The best shape of cluster for the infinite-U Hubbard model on the cross-linked ladder at n = 1/2

Spin-½ electrons move on an infinite one-dimensional lattice with sites A and B in each cell, and the operators c are projected so that no site is doubly occupied. Each cell's bonds, with the far end's cell offset in brackets, are of three types:
  α (legs): A–A(1), B–B(1), with t = 1
  β (rungs): A–B, with t = 2
  γ (diagonals): A–B(1), B–A(1), with t = −0.2
Each site has five bonds.

  H = −Σ_bonds t T_ij,

with T_ij = Σ_σ (c†_iσ c_jσ + h.c.) and n_i = n_i↑ + n_i↓. There are n = 1/2 electrons per site, or 1 per cell, and e is the ground-state energy per site.

Which of these clusters of five sites gives the highest lower bound on e? Sites are named by position, so B1 is site B of cell 1.
  (a) A0 B0 A1 B2 A3
  (b) A0 B0 A1 B2 B3
  (c) A0 B0 A1 A2 A3
  (d) A0 A1 B1 B2 A3
  (e) A0 A1 B1 A2 B3
  (f) A0 A1 B1 A2 A3
  (g) A0 A1 B1 B2 B3
  (h) A0 B0 A1 A2 B2
  (i) A0 B0 A1 B1 A2

Bounds are rounded outwards (lower ones down, upper ones up), and a tiny safety margin can shift even round values. Gaps come from the printed numbers.

Averaging a ground state over the lattice's symmetries keeps its energy and gives equivalent terms equal means. All sites are equivalent. So if a cluster operator h has the same total coefficient, for each type of term, as one cell of H − μ Σ n_i, then 2e − μ = ⟨h⟩, which is at least the lowest level λ of h over all sectors of particle number and Sᶻ. Each bound has its own best μ, and a cluster's means refer to a mixture of the lowest states of h with the right density. A cell has two α bonds, one β bond and two γ bonds, so with the sites numbered as listed, equal weights are:
cluster | bonds | shape | weight of a bond (α, β, γ) | of a site
(a) | α 13, β 12, γ 23 34 45 | triangle, two dangling sites | 2, 1, 2/3 | 2/5
(b) | α 13 45, β 12, γ 23 34 | triangle, two dangling sites | 1, 1, 1 | 2/5
(c) | α 13 34 45, β 12, γ 23 | triangle, two dangling sites | 2/3, 1, 2 | 2/5
(d) | α 12 34, β 23, γ 13 24 45 | two triangles, one dangling site | 1, 1, 2/3 | 2/5
(e) | α 12 24, β 23, γ 13 34 45 | two triangles, one dangling site | 1, 1, 2/3 | 2/5
(f) | α 12 24 45, β 23, γ 13 34 | two triangles, one dangling site | 2/3, 1, 1 | 2/5
(g) | α 12 34 45, β 23, γ 13 24 | two triangles, one dangling site | 2/3, 1, 1 | 2/5
(h) | α 13 34, β 12 45, γ 23 35 | two triangles | 1, 1/2, 1 | 2/5
(i) | α 13 24 35, β 12 34, γ 14 23 45 | five triangles | 2/3, 1/2, 2/3 | 2/5

Upper bounds come from trial states. Uncorrelated sites, filled at random, have energy 0. A Fermi sea with one fixed spin direction on each site (a net spin of 0.18 per site) gives e ≤ −0.9999. Matrix-product states of bond dimension 16, 40 and 100 give e ≤ −1.1147, −1.1161 and −1.1163. A gap is the distance from a lower bound to −1.1163, relative to the energy 1.1163 gained over the uncorrelated sites.

Each bound is at its best μ. N lists the particle numbers in one optimal mixture, with uncertified probabilities.
cluster | equal weights | optimized weights | gap | N | seconds
(a) | −1.5046 | −1.4143 | 27% | 1 (0.12), 2 (0.40), 3 (0.33), 4 (0.15) | 0.1
(b) | −1.6292 | −1.4143 | 27% | 2 (0.505), 3 (0.488), 4 (0.006), others (0.001) | 0.1
(c) | −1.5345 | −1.4048 | 26% | 2 (0.50), 3 (0.50) | 0.2
(d) | −1.4270 | −1.4143 | 27% | 2 (0.50), 3 (0.50) | 0.1
(e) | −1.3156 | −1.2602 | 13% | 2 (0.50), 3 (0.50) | 0.2
(f) | −1.4374 | −1.2561 | 13% | 2 (0.50), 3 (0.50) | 0.2
(g) | −1.4474 | −1.3661 | 22% | 2 (0.50), 3 (0.50) | 0.1
(h) | −1.3700 | −1.3689 | 23% | 2 (0.50), 3 (0.50) | <0.1
(i) | −1.2381 | −1.1908 | 6.7% | 2 (0.50), 3 (0.50) | 0.1

Cluster (i) is best either way. Reweighting helps (b) most, by 0.2149.

The weights of (d), at μ = 0.01, round to
  h = −0.97 T_12 − 1.03 T_34 − 2 T_23 + 0.18 T_13 + 0.22 T_24 − 0.23 n_1 + 0.17 n_2 + 0.22 n_3 − 0.18 n_4.
With 0, 1, 2, … electrons the lowest levels are about 0.00, −2.14, −2.838, −2.838, −2.71, −0.02. The proved minimum gives e ≥ [−2.8385 + 0.01]/2 ≥ −1.4143.

The weights of (f), at μ = −0.55, round to
  h = −0.96 T_12 − 0.99 T_24 − 0.05 T_45 − 2 T_23 + 0.18 T_13 + 0.22 T_34 + 0.05 n_1 + 0.51 n_2 + 0.5 n_3 + 0.05 n_4 − 0.01 n_5.
The levels are about 0.00, −1.87, −1.961, −1.963, −1.90, 1.10. The proved minimum gives e ≥ [−1.9630 − 0.55]/2 = −1.2565. A separate certificate, not shown, has less rounded coefficients, and its own minimum over all particle numbers gives −1.2561.

For (i), at μ = 0.09, h is the sum over rows of the coefficient times the average of the operators.
operators | equal share | mean at equal shares (uncertified) | optimized coefficient, rounded
T_ij on α bonds, total −2:
  T_13 | 1/3 | 0.46 | −0.87
  T_24 | 1/3 | 0.51 | −0.49
  T_35 | 1/3 | 0.53 | −0.64
T_ij on β bonds, total −2:
  T_12 | 1/2 | 0.85 | −0.51
  T_34 | 1/2 | 0.74 | −1.49
T_ij on γ bonds, total 0.4:
  T_14 | 1/3 | 0.41 | 0.36
  T_23 | 1/3 | 0.35 | 0.15
  T_45 | 1/3 | 0.04 | −0.11
n_i, total −0.18:
  n_1 | 1/5 | 0.50 | 0
  n_2 | 1/5 | 0.50 | −0.04
  n_3 | 1/5 | 0.52 | −0.04
  n_4 | 1/5 | 0.51 | −0.03
  n_5 | 1/5 | 0.49 | −0.07
The levels are about 0.00, −1.84, −2.472, −2.474, −2.32, −0.18. The proved minimum gives e ≥ [−2.4743 + 0.09]/2 ≥ −1.1922. A separate certificate with less rounded coefficients gives −1.1908. Equal weights let ⟨T_14⟩ exceed ⟨T_45⟩ by 0.37, and the optimum brings both to about 0.33.

The gap 0.0745 of (i) splits among the terms of H by the difference of their uncertified means:
term | coefficient per site | mean in the bound | in the best trial state | part of the gap
T_ij on α bonds | −1 | 0.4693 | 0.2907 | 0.179
T_ij on β bonds | −1 | 0.7871 | 0.8744 | −0.087
T_ij on γ bonds | 0.2 | 0.3280 | 0.2434 | −0.017

Two shapes can share H, each adding its own λ. Pairing (i) with (a), (b), (c), (d), (e), (f), (g) or (h) gains nothing at this precision.

Result: −1.1908 ≤ e ≤ −1.1163, a gap of 6.7%. The lower bound comes from the separate certificate for cluster (i). The best mean-field energy found, −0.9999, is too high by 0.1164 to 0.1909.